Lehmann's bounds on two ¹A₁ levels of two electrons on five charges 2/3 (centred tetrahedron, R = 2.5 bohr)

Two electrons move in the continuum around fixed point charges: X(2), X(3), X(4) and X(5) form a regular tetrahedron, at a distance R from X(1) at its centre, where R = 2.5. In atomic units Ĥ = h₁ + h₂ + 1/r₁₂, with h = −∇²/2 − (2/3)/r_X(1) − (2/3)/r_X(2) − (2/3)/r_X(3) − (2/3)/r_X(4) − (2/3)/r_X(5). Energies omit the Coulomb energy among the centres, 4·(4/9)/2.5 + 6·(4/9)/4.082 ≈ 1.364. The point group is Td, with X(1) at (0, 0, 0) and X(2) at (1.44, 1.44, 1.44) and the others placed by symmetry. In the sector ¹A₁ (totally symmetric), the levels are E₀ ≤ E₁ ≤ …, with each multiplet counted once. Enclose the lowest few together.

Energy bounds are rounded outwards (lower ones and ρ down, upper ones up), and certified gaps are rounded up. The height above E₀ and its percentage come from the printed bounds.

The states of h below −0.243 are counted by the eigenvalues above 1 of its Birman–Schwinger kernel. Expanding that in 1425 Sturmians, with a bound on the rest, shows that eigenvalue number 31 is at most 0.967, so there are only 30: 5×a₁ + 6×t₂ + 2×e + t₁. Gaussian orbitals |i⟩ approximate those, and 2×a₁ + 2×t₂ + e more allow for correlation. Bounds on their residuals prove h ≥ Σ eᵢ|i⟩⟨i| − 0.243(1 − P), where P projects on all 40. These are the main ones used below, with their radius about the centre of charge, their mean inverse distance from each kind of centre (which shows where they sit) and their e:

orbital | √⟨r²⟩ | ⟨1/r_X(1)⟩ | ⟨1/r_X(2)⟩ | e
1a₁ | 1.94 | 0.80 | 0.40 | −1.2564
1t₂ | 2.89 | 0.42 | 0.40 | −0.8899
2a₁ | 3.67 | 0.53 | 0.32 | −0.6779
2t₂ | 3.84 | 0.31 | 0.30 | −0.5711
3a₁ | 5.9 | 0.26 | 0.24 | −0.4061
4a₁ | 6.3 | 0.23 | 0.19 | −0.3519
5a₁ | 9.9 | 0.15 | 0.14 | −0.2529

Without repulsion a configuration has its bare energy, the sum of its e. A state with an electron outside P is only known to lie above −1.2564 − 0.243 = −1.4994, a ceiling on every bound from these orbitals. Bazley's projection restores part of the repulsion: by Cauchy–Schwarz, 1/r₁₂ is at least the operator that is (Q r₁₂ Q)⁻¹ on a set Q of configurations and 0 elsewhere, so that replacement lowers every level.

Alone in Q, a configuration is lifted by 1/⟨r₁₂⟩, which is less than its true ⟨1/r₁₂⟩, while the others stay at their bare energies. The lowest few are:

sector | configuration | bare | ⟨r₁₂⟩ | bare + 1/⟨r₁₂⟩ | ⟨1/r₁₂⟩
¹A₁ | (1a₁)² | −1.2564 − 1.2564 = −2.5128 | 2.500 | −2.11 | 0.523
¹A₁ | 1a₁ 2a₁ | −1.2564 − 0.6779 = −1.9343 | 3.687 | −1.66 | 0.421
¹A₁ | (1t₂)² | −0.8899 − 0.8899 = −1.7798 | 3.283 | −1.48 | 0.458
¹A₁ | 1a₁ 3a₁ | −1.2564 − 0.4061 = −1.6625 | 5.750 | −1.49 | 0.235
¹A₁ | 1a₁ 4a₁ | −1.2564 − 0.3519 = −1.6083 | 6.161 | −1.45 | 0.210
¹A₁ | 1a₁ 5a₁ | −1.2564 − 0.2529 = −1.5093 | 9.471 | −1.40 | 0.141
¹A₁ | 1t₂ 2t₂ | −0.8899 − 0.5711 = −1.4610 | 4.039 | −1.21 | 0.349

That projection supplies a ρ ≤ Eₙ. Take the lowest n Ritz functions ψ of K correlated Gaussians, with upper bounds λ and residuals r = (Ĥ − λ)ψ. If their matrix of (Ĥ − x)(Ĥ − ρ) has k negative eigenvalues, then at least k levels lie between x and ρ, so Eₙ₋ₖ > x. That is Lehmann's bound. Even with half its kinetic energy, h is certified to stay above −1.56. So with T the electrons' kinetic energy and any s > 0, Ĥ + c ≥ (T + s)/2 for c = 3.12 + s/2. Dividing the product by Ĥ + c gives a weighted bound, in which (ρ + c)μ takes the place of ‖r‖² when x is near λ, for a certified μ ≥ 2⟨r|(T + s)⁻¹|r⟩. For comparison, "one by one" estimates the gap from applying that to single functions from the top down, each taking as its ρ the better of the result for the level above and Bazley's bound on it.

¹A₁ has 7·8/2 (a₁⊗a₁) + 8·9/2 (t₂⊗t₂) + 3·4/2 (e⊗e) + 1·2/2 (t₁⊗t₁) = 71 configurations. With Q made from the lowest orbitals:

orbitals | size of Q | E₀ ≥ | E₁ ≥ | E₂ ≥
1 | 1 | −2.1128 | −1.9343 | −1.7798
4 | 2 | −2.1024 | −1.9343 | −1.6625
5 | 4 | −2.0923 | −1.6625 | −1.6230
8 | 6 | −2.0915 | −1.6625 | −1.6229
13 | 10 | −2.0894 | −1.6625 | −1.6186
18 | 18 | −2.0881 | −1.6208 | −1.5093
30 | 40 | −2.0867 | −1.6192 | ceiling
34 | 53 | −2.0842 | −1.6157 | ceiling
40 | 71 | −2.0795 | −1.6092 | ceiling

Take n = 2, ρ = −1.5, s = 0.5 and c = 3.37. In brackets is each Ritz value's gap to its weighted lower bound, with both rounded outwards:

K | λ₀ | λ₁ | seconds
4 | −2.050 (0.268) | −1.574 (0.624) | 0.7
8 | −2.064 (0.059) | −1.593 (0.244) | 1.3
16 | −2.0700 (0.0130) | −1.598 (0.065) | 3.2
32 | −2.0713 (0.0020) | −1.6002 (0.0124) | 11
64 | −2.07155 (0.00020) | −1.6005 (0.0014) | 40
128 | −2.071572 (0.000020) | −1.60052 (0.00015) | 170

At K = 128, the certified gaps compare with the estimates from the matrix's diagonal alone:

level | ‖r‖²/(ρ − λ) | unweighted gap | μ(ρ + c)/(ρ − λ) | weighted gap | one by one
E₀ | 0.00569/0.571572 ≈ 0.010 | 0.010 | 5.87×10⁻⁶·1.87/0.571572 ≈ 1.9×10⁻⁵ | 0.000020 | 2.2×10⁻⁵
E₁ | 0.00524/0.10052 ≈ 0.052 | 0.053 | 7.55×10⁻⁶·1.87/0.10052 ≈ 0.00014 | 0.00015 | 0.00014

level | leading configurations (uncertified) | best enclosure | height above E₀
E₀ | (1a₁)² 90%, 1a₁ 2a₁ 6% | [−2.071592, −2.071572] | —
E₁ | 1a₁ 2a₁ 64%, 1a₁ 3a₁ 19% | [−1.60067, −1.60052] | [0.470902, 0.471072] (±0.018%)